A Robin wall in a linear-plus-quartic potential

(a) A particle on x > 0, with ψ′(0) = −ψ(0), has H = −d²/dx² + V with V = 2x⁴ + x/4 (ħ²/2m = 1). Enclose its lowest energy E₀.
(b) As in (a), with V = 2x⁴ + 2x.

Bounds are rounded outwards (lower ones down, upper ones up). Gaps and percentages come from the rounded numbers as printed.

(a) The energy is ∫(ψ′² + Vψ²) − ψ(0)². Completing the square with any W gives ∫((ψ′ + Wψ)² + Uψ²), with U = V + W′ − W², plus a boundary term. The boundary term is (W(0) − 1)ψ(0)², so W(0) = 1 gives E₀ ≥ inf U.

For W = 1, U = 2x⁴ + x/4 − 1, and
  U + 1 = 2x⁴ + x/4 ≥ 0
so E₀ ≥ −1.

With W = 1 + ax, inf U is largest near a = 0.381. For W = 1 + x/2, U = 2x⁴ + x/4 + 1/2 − (x²/4 + x + 1), and
  U + 13/16 = 2x⁴ − x²/4 − 3x/4 + 5/16 = (x − 1/2)²(2x² + 2x + 5/4) ≥ 0
so E₀ ≥ −13/16 > −0.813.

With W = 1 + ax + bx², inf U is largest near a = 0.405 and b = 0.622. For W = 1 + 2x/5 + 3x²/5, U = 2x⁴ + x/4 + 6x/5 + 2/5 − (9x⁴/25 + 12x³/25 + 34x²/25 + 4x/5 + 1), and
  U + 3/5 = 41x⁴/25 − 12x³/25 − 34x²/25 + 13x/20 = x(x − 2/3)²(41x/25 + 53/75) + x(x − 43/75)² + 487x/67500 ≥ 0
so E₀ ≥ −3/5 = −0.6.

Upper bound. In this form of the energy a trial state needs no condition at 0. Take ψ = (1 + 3x/2)φ with φ = e^(−5x/2), so that ψ′/φ = −15x/4 − 1. Averaging over the normalized φ², ⟨xⁿ⁺¹⟩/⟨xⁿ⟩ = (n + 1)/5, so ⟨x⟩ = 1/5, ⟨x²⟩ = 2/25, ⟨x³⟩ = 6/125, ⟨x⁴⟩ = 24/625, ⟨x⁵⟩ = 24/625 and ⟨x⁶⟩ = 144/3125. Then
  norm = ⟨9x²/4 + 3x + 1⟩ = 9/50 + 3/5 + 1 = 89/50
  kinetic = ⟨225x²/16 + 15x/2 + 1⟩ = 9/8 + 3/2 + 1 = 29/8
  potential = ⟨9x⁶/2 + 6x⁵ + 2x⁴ + 9x³/16 + 3x²/4 + x/4⟩ = 648/3125 + 144/625 + 48/625 + 27/1000 + 3/50 + 1/20 = 16289/25000
Also ψ(0)²/∫φ² = 5, so E₀ ≤ (29/8 + 16289/25000 − 5)/(89/50) = −9043/22250 < −0.406.

So −0.600 ≤ E₀ ≤ −0.406, a gap of 39% of the height above the sum of min V and the bare contact level (0.495). Numerically (uncertified) E₀ ≈ −0.5049. On the same scale the lower bounds −1.000, −0.813 and −0.600 miss it by 100%, 62% and 19%, and the upper by 20%.

(b) The boundary term is (W(0) − 1)ψ(0)², so W(0) = 1 gives E₀ ≥ inf U.

For W = 1, U = 2x⁴ + 2x − 1, and
  U + 1 = 2x⁴ + 2x ≥ 0
so E₀ ≥ −1.

With W = 1 + ax, inf U is largest near a = 0.904. For W = 1 + 9x/10, U = 2x⁴ + 2x + 9/10 − (81x²/100 + 9x/5 + 1), and
  U + 1/10 = 2x⁴ − 81x²/100 + x/5 = x(x − 2/5)²(2x + 31/160) + (45/32)x(x − 26/75)² ≥ 0
so E₀ ≥ −1/10 = −0.1.

With W = 1 + ax + bx², inf U is largest near a = 0.952 and b = 0.273. For W = 1 + 19x/20 + 3x²/10, U = 2x⁴ + 2x + 3x/5 + 19/20 − (9x⁴/100 + 57x³/100 + 601x²/400 + 19x/10 + 1), and
  U + 1/16 = (x − 5/8)²(191x²/100 + 727x/400 + 149/6400) + 49x/2560 + 279/81920 ≥ 0
so E₀ ≥ −1/16 > −0.063.

Upper bound. Take ψ = (1 + 5x/2)φ with φ = e^(−3x), so that ψ′/φ = −15x/2 − 1/2. Averaging over the normalized φ², ⟨xⁿ⁺¹⟩/⟨xⁿ⟩ = (n + 1)/6, so ⟨x⟩ = 1/6, ⟨x²⟩ = 1/18, ⟨x³⟩ = 1/36, ⟨x⁴⟩ = 1/54, ⟨x⁵⟩ = 5/324 and ⟨x⁶⟩ = 5/324. Then
  norm = ⟨25x²/4 + 5x + 1⟩ = 25/72 + 5/6 + 1 = 157/72
  kinetic = ⟨225x²/4 + 15x/2 + 1/4⟩ = 25/8 + 5/4 + 1/4 = 37/8
  potential = ⟨25x⁶/2 + 10x⁵ + 2x⁴ + 25x³/2 + 10x² + 2x⟩ = 125/648 + 25/162 + 1/27 + 25/72 + 5/9 + 1/3 = 175/108
Also ψ(0)²/∫φ² = 6, so E₀ ≤ (37/8 + 175/108 − 6)/(157/72) = 53/471 < 0.113.

Take ψ = (1 + 3x + 16x²/3)φ with φ = e^(−4x), so that ψ′/φ = −64x²/3 − 4x/3 − 1. Averaging over the normalized φ², ⟨xⁿ⁺¹⟩/⟨xⁿ⟩ = (n + 1)/8, so ⟨x⟩ = 1/8, ⟨x²⟩ = 1/32, ⟨x³⟩ = 3/256, ⟨x⁴⟩ = 3/512, ⟨x⁵⟩ = 15/4096, ⟨x⁶⟩ = 45/16384, ⟨x⁷⟩ = 315/131072 and ⟨x⁸⟩ = 315/131072. Then
  norm = ⟨256x⁴/9 + 32x³ + 59x²/3 + 6x + 1⟩ = 1/6 + 3/8 + 59/96 + 3/4 + 1 = 93/32
  kinetic = ⟨4096x⁴/9 + 512x³/9 + 400x²/9 + 8x/3 + 1⟩ = 8/3 + 2/3 + 25/18 + 1/3 + 1 = 109/18
  potential = ⟨512x⁸/9 + 64x⁷ + 118x⁶/3 + 620x⁵/9 + 66x⁴ + 118x³/3 + 12x² + 2x⟩ = 35/256 + 315/2048 + 885/8192 + 775/3072 + 99/256 + 59/128 + 3/8 + 1/4 = 52187/24576
Also ψ(0)²/∫φ² = 8, so E₀ ≤ (109/18 + 52187/24576 − 8)/(93/32) < 0.062.

So −0.063 ≤ E₀ ≤ 0.062, a gap of 12% of the height above the sum of min V and the bare contact level (1.04). Numerically (uncertified) E₀ ≈ 0.0374. On the same scale the lower bounds −1.000, −0.100 and −0.063 miss it by 100%, 13% and 9.7%, and the upper bounds 0.113 and 0.062 by 7.3% and 2.4%.